A donor in a prolate valley and a magnetic field

The masses along x, y and z are 1, 1 and 2. In effective atomic units H = ½(p_x + A_x)² + ½(p_y + A_y)² + 0.25p_z² − 1/r, with A = 0.25(−y, x, 0) for a field B = 0.5. Enclose E, the second level with L_z = m = −2 and odd parity under z → −z, in the 3D continuum.

Bounds are rounded outwards (lower ones down, upper ones up), and each ε up to which W ≥ 0 is proved is rounded down. Gaps and percentages come from the printed numbers.

Without the attraction the spectrum starts at E₀ = 0.25, the lowest Landau level.

Lowering every inverse mass to 0.5 and dropping the harmonic term leaves a Coulomb level with n = 5, so E ≥ −1/(2·0.5·5²) − 0.5 ≥ −0.54000.

To prove E ≥ ε, show that H − ε has at most one negative eigenvalue. For a share t of the kinetic energy, write H − ε = [t(p² + λ²)/2 − 1/r] + W. The bracket is diagonal in the Sturmians, which are Coulomb functions with the common exponent λ and ⟨1/r⟩ = 1. Its entries are tλn − 1, with n = radial nodes + ℓ + 1, so only the first few are negative. W is a sum of squares ‖Xψ‖². Projecting each Xψ on a few Sturmians can only lower it, and leaves a finite matrix (Bazley–Fox).

Take t = 0.5, λ = 0.26 and ε = −0.14191, so that W = 0.25|p_x − ip_y − 0.25i(x − iy)|² + 0.015625(x² + y²) + 0.00001 in this sector, where |X|² means X†X. Drop the last term, which is positive. Let c₁ to c₈ be ψ's coefficients on (nℓ) = 4f, 5f, 6f, 6h, 7f, 7h, 8f, 8h. The bracket is nonnegative on all others, and on these it gives
  −0.48c₁² − 0.35c₂² − 0.22c₃² − 0.22c₄² − 0.09c₅² − 0.09c₆² + 0.04c₇² + 0.04c₈².
Projected on n ≤ 6, the term in |p_x − ip_y − 0.25i(x − iy)|² adds
  47.74(c₁ − 1.141c₂ + 0.5681c₃ − 0.4987c₄ − 0.1133c₅ + 0.1475c₆ + 0.003326c₇ − 0.003616c₈)²
  + 64.13(c₂ − 1.502c₃ + 0.2330c₄ + 0.8404c₅ − 0.5496c₆ − 0.1665c₇ + 0.1810c₈)².
The term in x² + y² adds
  53.34(c₁ − (3√2/4)c₂ + (1/2)c₃ − (√5/5)c₄ − (√30/60)c₅ + (√15/30)c₆)²
  + 73.34(c₂ − √2 c₃ + (4√10/55)c₄ + (√15/5)c₅ − (√30/11)c₆ − 0.1557c₇ + 0.1693c₈)²
  + 38.10(c₃ − 1.351c₅ + (2√330/75)c₇)²
  + 43.64(c₄ − (41√3/90)c₆ + (√78/45)c₈)²
  + 11.73(c₅ − (2√11/11)c₇)²
  + 30.05(c₆ − (√26/13)c₈)².
The sum has the diagonal 101, 259, 358, 73.3, 172, 96.6, 16.8, 10.5. Eliminating c₈ down to c₁ gives the pivots 10.5, 15.4, 4.72, 16.6, 1.97, 7.95, 2.12, −14.0. With only one negative pivot, E ≥ −0.14191.

Now every square is projected on n ≤ N + 1 and ℓ ≤ max ℓ + 1. The upper bound is Rayleigh–Ritz's on n ≤ N, with its own λ, and both are checked in interval arithmetic.
N | max ℓ | functions | λ | t | lower | upper | gap/binding | seconds, given λ
5 | 4 | 2 | 1.2 | 0.105 | 0.095 | 0.60 | 5.3 | 0.05
6 | 5 | 4 | 1.2 | 0.093 | 0.113 | 0.28 | 1.8 | 0.05
8 | 7 | 9 | 1.2 | 0.076 | 0.138 | 0.200 | 0.65 | 0.06
10 | 9 | 16 | 1.2 | 0.067 | 0.1502 | 0.175 | 0.26 | 0.06
13 | 12 | 30 | 1.2 | 0.065 | 0.1531 | 0.1621 | 0.094 | 0.06
17 | 16 | 56 | 1.5 | 0.05 | 0.15440 | 0.1561 | 0.018 | 0.07
23 | 20 | 108 | 1.5 | 0.05 | 0.154563 | 0.15482 | 0.0027 | 0.1
31 | 24 | 198 | 2 | 0.034 | 0.1545820 | 0.154620 | 4.0e-4 | 0.1
43 | 30 | 378 | 2.5 | 0.024 | 0.15458415 | 0.1545862 | 2.1e-5 | 0.3
58 | 38 | 684 | 3 | 0.018 | 0.154584234 | 0.154584272 | 4.0e-7 | 1
The binding energy obeys 0.095415728 ≤ E₀ − E ≤ 0.095415766, and relative gaps use its lower end. The earlier lower bounds fall short of the best upper one by 728% (heaviest mass) and 311% (the worked projection).

At N = 31 and ε = 0.1545820, W = 0.483|p_x − ip_y − 0.25i(x − iy)|² + 0.0010625(x² + y²) + 0.233p_z² + 0.001918. Without the term in |p_x − ip_y − 0.25i(x − iy)|², the bound is 0.04; without x² + y², the bound is 0.142; without p_z², the bound is 0.01.

Keeping only the lowest angular momenta, at N = 31 and the same λ, with t searched afresh:
max ℓ | its weight in ψ at N = 58 (uncertified) | lower | upper
3 | 0.2032 | 0.076 | 0.48
5 | 0.3381 | 0.112 | 0.240
7 | 0.2611 | 0.134 | 0.190
9 | 0.1235 | 0.1515 | 0.171
11 | 0.0482 | 0.1535 | 0.1616

At N = 31 and λ = 2, a small t leaves more Sturmians with tλn < 1, and a large t makes W ≥ 0 fail sooner:
t | 1/(tλ) | W ≥ 0 is proved up to ε = | lower
0.003 | 167 | 0.24175 | none found
0.009 | 55.6 | 0.22525 | none found
0.02 | 25.0 | 0.19500 | 0.1545824
0.034 | 14.7 | 0.15650 | 0.1545820
0.068 | 7.35 | 0.06300 | 0.0629

The best Ritz function's moments (uncertified) are ⟨1/r⟩ ≈ 0.145, ⟨x² + y²⟩ ≈ 11.6, ⟨z²⟩ ≈ 59.3, ⟨p_x² + p_y²⟩ ≈ 0.775 and ⟨p_z²⟩ ≈ 0.193.

Other levels, bounded the same way:
sector | level | lower | upper | level − E ≥ | ≤
m = 0, even in z | 1 | −0.578265 | −0.578189 | −0.732850 | −0.732773
m = 0, odd in z | 1 | −0.065506 | −0.065504 | −0.220091 | −0.220088
m = −1, even in z | 1 | −0.133612 | −0.133609 | −0.288197 | −0.288193
m = −2, odd in z | 1 | 0.066278 | 0.066279 | −0.088307 | −0.088305

Varying B:
B | E₀ | binding at least | at most
0.15 | 0.075 | 0.070102 | 0.070104
0.35 | 0.175 | 0.087431 | 0.087432
0.5 | 0.25 | 0.095415 | 0.095416
0.7 | 0.35 | 0.103233 | 0.103248